Certifying the spin gap of a 10-site piece of the triangular lattice in the Hubbard model

The sites, with one orbital each, lie on a triangular grid:

 1   2
   3   4   5
     6   7   8   9
              10

The 16 nearest-neighbour bonds are 1–2–3–4–5, 6–7–8–9–10, 1–3, 2–4, 3–6, 4–6, 4–7, 5–7, 5–8 and 8–10. The Hamiltonian is H = −t Σ hᵢⱼ + U Σ nᵢ↑nᵢ↓, where hᵢⱼ = Σσ (c†ᵢσ cⱼσ + h.c.) hops along a bond. Here t = 1 and U = 2, so energies are in units of t.

For nine electrons in this finite lattice model, E(S) is the lowest energy with total spin S. Which spin lies lowest, and by how much?

Bounds are rounded outwards (lower ones down, upper ones up). Gaps and percentages come from the rounded numbers.

The one-electron levels are −3.562, −2.381, −1.399, −0.313, 0.430, 1 (twice), 1.330, 1.798 and 2.098, so nine free electrons leave an open shell, with one in the orbital at 0.430. Site by site, the frontier orbital is (0.57, −0.34, 0.09, −0.52, −0.10, 0.24, 0.33, 0.23, −0.16, −0.16) at 0.430. The table has the first four of the five possible spins.

S | multiplets | free electrons | E(S) ≤ (Lanczos vector)
1/2 | 27,720 | −14.88 | −11.374
3/2 | 19,800 | −13.57 | −10.464
5/2 | 4,950 | −11.17 | −8.842
7/2 | 440 | −7.46 | −6.193

The trial states suggest Δ = E(3/2) − E(1/2) ≈ 0.910, but a positive lower bound on Δ needs a lower bound on E(3/2) above −11.374. We minimize ⟨H⟩ over moments for which ⟨A†B⟩ is a positive semidefinite matrix, and verify the dual solution in interval arithmetic. The sector enters as ⟨A†Z⟩ = 0 for Z = Σnᵢ − 9 and the total Sᶻ − S and S⁺, which annihilate a multiplet's top state. Moments are averaged over the symmetry (9↔10). Rung 0 draws A and B from 1, cᵢσ, nᵢ, nᵢ↑nᵢ↓, cᵢ↑cᵢ↓ and the spins Sᵢ, and each later rung adds a family, all together with adjoints, spin-rotated images and i ↔ j.

rung | added | moments | seconds | E(1/2) ≥ | E(3/2) ≥ | Δ ≥ | Δ ≤
0 | – | 505 and 505 | 0.4 | −14.809 | −13.568 | −2.194 | 4.345
1 | nᵢ↓cᵢ↑ on the 10 sites | 725 and 725 | 0.8 | −11.962 | −10.996 | 0.378 | 1.498
2 | Sᶻᵢcⱼ↑ + S⁻ᵢcⱼ↓ on the 16 bonds | 2302 and 2302 | 10 | −11.564 | −10.722 | 0.652 | 1.100
3 | c†ᵢσ cⱼσ′ and cᵢσ cⱼσ′ on the 16 bonds | 4262 and 4262 | 55 | −11.540 | −10.673 | 0.701 | 1.076

Rung 1 is the first to prove Δ > 0, and the last bracket is 41% as wide as the expected gap. For the other spins, rung 1 without the condition on S⁺ gives E(S) ≥ −9.173 for all S ≥ 5/2. So the ground state is a doublet, and these bounds put every other spin at least 0.701 higher. The differences of each rung's two lower bounds, 0.966, 0.842 and 0.867 from rung 1 on, are only estimates. At rung 1, a rotation-invariant mixture with only ⟨S²⟩ ≥ 15/4 has 386 moments and gives E(3/2) ≥ −12.081, a loss of 1.085. Keeping Sᶻ = 3/2 but dropping the condition on S⁺ gives −10.996, with no loss at these digits.

Some uncertified moments at rung 3, beside the symmetry-averaged trial states', are:

moment | S = 1/2, optimum | S = 1/2, trial | S = 3/2, optimum | S = 3/2, trial
⟨Sᶻ₁⟩ | 0.154 | 0.186 | 0.236 | 0.235
⟨Sᶻ₂⟩ | 0.041 | 0.030 | 0.179 | 0.253
⟨Sᶻ₃⟩ | 0.005 | −0.004 | 0.069 | 0.098
⟨Sᶻ₄⟩ | 0.137 | 0.165 | 0.126 | 0.131
⟨Sᶻ₅⟩ | 0.014 | −0.002 | 0.215 | 0.268
⟨Sᶻ₆⟩ | 0.030 | 0.016 | 0.232 | 0.259
⟨Sᶻ₇⟩ | 0.053 | 0.057 | 0.118 | 0.157
⟨Sᶻ₈⟩ | 0.031 | 0.032 | 0.024 | 0.045
⟨h₁₂⟩ | 1.048 | 1.083 | 0.796 | 0.759
⟨h₁₃⟩ | 0.897 | 0.884 | 0.975 | 1.071
⟨h₂₃⟩ | 0.863 | 0.863 | 0.756 | 0.563
⟨h₂₄⟩ | 0.783 | 0.779 | 0.806 | 0.809
⟨h₃₄⟩ | 0.674 | 0.690 | 0.697 | 0.701
⟨h₃₆⟩ | 1.006 | 1.031 | 0.777 | 0.747
⟨h₄₅⟩ | 0.727 | 0.713 | 0.751 | 0.785
⟨h₄₆⟩ | 0.720 | 0.699 | 0.695 | 0.677
electrons per orbital at −0.313 | 1.832 | 1.920 | 1.078 | 1.010
electrons per orbital at 0.430 | 1.014 | 0.992 | 0.984 | 0.993
electrons per orbital at 1.000 | 0.083 | 0.049 | 0.513 | 0.512
electrons per orbital at 1.330 | 0.054 | 0.037 | 0.079 | 0.047
electrons per orbital at 1.798 | 0.041 | 0.043 | 0.028 | 0.027

For other values of U the first rungs give these lower bounds on Δ.

U | E(1/2) ≤ | E(3/2) ≤ | difference | rung 1 | rung 2
−8 | −38.532 | −32.806 | 5.726 | 3.903 | 4.304
−2 | −19.478 | −17.561 | 1.917 | 1.487 | 1.586
1 | −12.992 | −11.906 | 1.086 | 0.928 | 1.005
4 | −8.919 | −8.289 | 0.630 | −0.627 | 0.041
8 | −6.422 | −6.166 | 0.256 | −1.447 | −0.481
16 | −4.863 | −4.697 | 0.166 | −1.479 | −0.530